Order of two Bloch levels at Γ in a tetragonal lattice with space group P4̄c2

A particle in the infinite continuum has H = −∇² + V, with

V = −0.2 C₁ − 0.2 C₂ + 0.3 C₃
C₁ = cos x + cos y
C₂ = cos x sin 2z − cos y sin 2z
C₃ = sin 2x sin y cos z − sin x sin 2y cos z

The coordinates are the phases bᵢ·r of the cell's reciprocal basis, so ∇² = ∂x² + ∂y² + 0.75∂z², with energies in units of ħ²b₁²/2m. Reciprocal vectors G = (h, j, l) have integer entries, and |G|² = h² + j² + 0.75l².

At Bloch vector k = (0, 0, 0), sector A is odd under (x, y, z) → (−x, y, z + π) and (−y, −x, −z + π). Sector B is even under (−y, −x, −z + π), and odd under (−x, y, z + π). Bound their lowest levels, E_A and E_B, and Δ = E_B − E_A.

Bounds are rounded outwards (lower ones down, upper ones up). Percentages, and bounds on Δ for this V, come from the printed numbers.

Term by term V ≥ −(0.2×2 + 0.2×2 + 0.3×2) = −1.4, and subdividing the cell proves V ≥ v = −0.64.

Sector A has symmetrized waves of kinetic energy 0.75, 1.75, 1.75, …, of which twelve are needed.

function | kinetic energy t | mean square
f₁ = cos z | 0.75 | 1/2
f₂ = cos x cos z + cos y cos z | 1.75 | 1/2
f₃ = cos x sin z − cos y sin z | 1.75 | 1/2
f₄ = cos x cos y cos z | 2.75 | 1/8
f₅ = cos 2x cos z + cos 2y cos z | 4.75 | 1/2
f₆ = cos 2x sin z − cos 2y sin z | 4.75 | 1/2
f₇ = sin 2x sin y − sin x sin 2y | 5 | 1/2
f₈ = cos x sin 3z − cos y sin 3z | 7.75 | 1/2
f₉ = sin 2x sin y cos 2z − sin x sin 2y cos 2z | 8 | 1/4
f₁₀ = sin 3x sin y − sin x sin 3y | 10 | 1/2
f₁₁ = cos 2x sin 3z − cos 2y sin 3z | 10.75 | 1/2
f₁₂ = sin 3x sin y cos 2z − sin x sin 3y cos 2z | 13 | 1/4

C₁f₁ = f₂
C₂f₁ = (1/2) f₃ + (1/2) f₈
C₃f₁ = (1/2) f₇ + (1/2) f₉
Vf₁ = −0.2 f₂ − 0.1 f₃ + 0.15 f₇ − 0.1 f₈ + 0.15 f₉
C₁f₂ = f₁ + 2 f₄ + (1/2) f₅
C₂f₂ = (1/4) f₆ + (1/4) f₁₁
C₃f₂ = (1/4) f₁₀ + (1/4) f₁₂
Vf₂ = −0.2 f₁ − 0.4 f₄ − 0.1 f₅ − 0.05 f₆ + 0.075 f₁₀ − 0.05 f₁₁ + 0.075 f₁₂

So f₁ has energy θ = 0.75, and squared couplings (after normalization) w₂ = 0.2² = 0.04, w₃ = 0.1² = 0.01, w₇ = 0.15² = 0.0225, w₈ = 0.1² = 0.01 and w₉ = 0.15²/2 = 0.01125. Orthogonal to f₁ and f₂, H ≥ t + v ≥ 1.75 − 0.64 = 1.11. So E = 0.678 is a lower bound if the Schur complement of H − E on f₁ and f₂ is nonnegative. Each other function lowers that by at most the product of its couplings over t + v − E, which leaves 1/2 × [[a, b], [b, c]], with
a = 0.072 − 0.01/0.432 − 0.0225/3.682 − 0.01/6.432 − 0.01125/6.682 ≥ 0.0395
c = 1.072 − 0.04/1.432 − 0.0125/3.432 − 0.005625/8.682 − 0.0025/9.432 − 0.0028125/11.682 ≥ 1.0392
b = −0.2
As a > 0 and ac ≥ b², E_A ≥ 0.678. From above, f₁ + u f₂ has energy (0.75 − 0.4 u + 1.75 u²)/(1 + u²), and u = 0.19 gives E_A ≤ 0.712.

Sector B starts at t = 0.75, 1.75, 1.75, …, of which ten are needed.

function | t | mean square
g₁ = sin z | 0.75 | 1/2
g₂ = cos x cos z − cos y cos z | 1.75 | 1/2
g₃ = cos x sin z + cos y sin z | 1.75 | 1/2
g₄ = cos x cos y sin z | 2.75 | 1/8
g₅ = cos 2x cos z − cos 2y cos z | 4.75 | 1/2
g₆ = cos 2x sin z + cos 2y sin z | 4.75 | 1/2
g₇ = cos x cos 3z − cos y cos 3z | 7.75 | 1/2
g₈ = sin 2x sin y sin 2z − sin x sin 2y sin 2z | 8 | 1/4
g₉ = cos 2x cos 3z − cos 2y cos 3z | 10.75 | 1/2
g₁₀ = sin 3x sin y sin 2z − sin x sin 3y sin 2z | 13 | 1/4

C₁g₁ = g₃
C₂g₁ = (1/2) g₂ − (1/2) g₇
C₃g₁ = (1/2) g₈
Vg₁ = −0.1 g₂ − 0.2 g₃ + 0.1 g₇ + 0.15 g₈
C₁g₃ = g₁ + 2 g₄ + (1/2) g₆
C₂g₃ = (1/4) g₅ − (1/4) g₉
C₃g₃ = (1/4) g₁₀
Vg₃ = −0.2 g₁ − 0.4 g₄ − 0.05 g₅ − 0.1 g₆ + 0.05 g₉ + 0.075 g₁₀

Here θ = 0.75, and w₂ = 0.1² = 0.01, w₃ = 0.2² = 0.04, w₇ = 0.1² = 0.01 and w₈ = 0.15²/2 = 0.01125. Keeping g₁ and g₃, with E = 0.684 below 1.75 − 0.64:
a = 0.066 − 0.01/0.426 − 0.01/6.426 − 0.01125/6.676 ≥ 0.0392
c = 1.066 − 0.04/1.426 − 0.0125/3.426 − 0.0025/9.426 − 0.0028125/11.676 ≥ 1.0337
b = −0.2
As a > 0 and ac ≥ b², E_B ≥ 0.684. From above, g₁ + u g₃ has energy (0.75 − 0.4 u + 1.75 u²)/(1 + u²), and u = 0.19 gives E_B ≤ 0.712.

So far −0.028 ≤ Δ ≤ 0.034, which leaves the order open. Now let P project on a sector's n functions of least kinetic energy, listed above or not. Ritz's upper bound ignores the rest. Schur's lower bound keeps the couplings to them, but lowers V to −0.64 among them. Aronszajn's lowers W = V + 0.64 ≥ 0 to WP(PWP)⁻¹PW, and also bounds the second level, which Temple's inequality needs.

sector | n | Ritz (upper) | Schur | Aronszajn | Temple | (upper − best lower)/splitting | time
A | 1 | 0.750 | 0.635 | 0.650 | 0.489 | 2068% | 4 ms
A | 3 | 0.7023 | 0.6923 | 0.6926 | 0.6563 | 201% | 5 ms
A | 8 | 0.6968 | 0.6935 | 0.6936 | 0.6761 | 66% | 4 ms
A | 19 | 0.693942 | 0.693856 | 0.693857 | 0.693114 | 1.8% | 7 ms
A | 42 | 0.6938630 | 0.6938613 | 0.6938614 | 0.6938340 | 0.033% | 10 ms
A | 93 | 0.69386146 | 0.69386144 | 0.69386144 | 0.69386138 | 0.00041% | 26 ms
B | 1 | 0.750 | 0.640 | 0.654 | 0.552 | 1985% | 4 ms
B | 3 | 0.7023 | 0.6980 | 0.6981 | 0.6671 | 87% | 5 ms
B | 7 | 0.7016 | 0.6984 | 0.6984 | 0.6804 | 66% | 4 ms
B | 17 | 0.698749 | 0.698694 | 0.698695 | 0.698233 | 1.1% | 6 ms
B | 38 | 0.69869900 | 0.69869815 | 0.69869816 | 0.69868316 | 0.017% | 10 ms
B | 84 | 0.69869820 | 0.69869818 | 0.69869818 | 0.69869786 | 0.00041% | 21 ms

Hence 0.00483672 ≤ Δ ≤ 0.00483676, and A is lower. The table's percentages take the splitting as 0.00483674. Among all the levels at this k (uncertified), E_A is band 2 and E_B is band 3.

First-order perturbation theory gives Δ = 0, missing the splitting. Second order gives 0.75 − 0.05/1 − 0.0225/4.25 − 0.01/7 − 0.01125/7.25 ≈ 0.69173 for A, which is provably too low, by about 44% of |Δ|. For B it gives 0.75 − 0.05/1 − 0.01/7 − 0.01125/7.25 ≈ 0.69702, which is provably too low, by about 35% of |Δ|.

With λV in place of V, the two unrounded second-order sums predict Δ ≈ 0.005294 λ².

λ | predicted | certified Δ
−1 | 0.00529 | [0.00483, 0.00484]
0.25 | 0.000331 | [0.000328, 0.000329]
0.5 | 0.00132 | [0.00129, 0.00130]
1 | 0.00529 | [0.00483, 0.00484]
2 | 0.0212 | [0.0157, 0.0158]
4 | 0.0847 | [0.0395, 0.0396]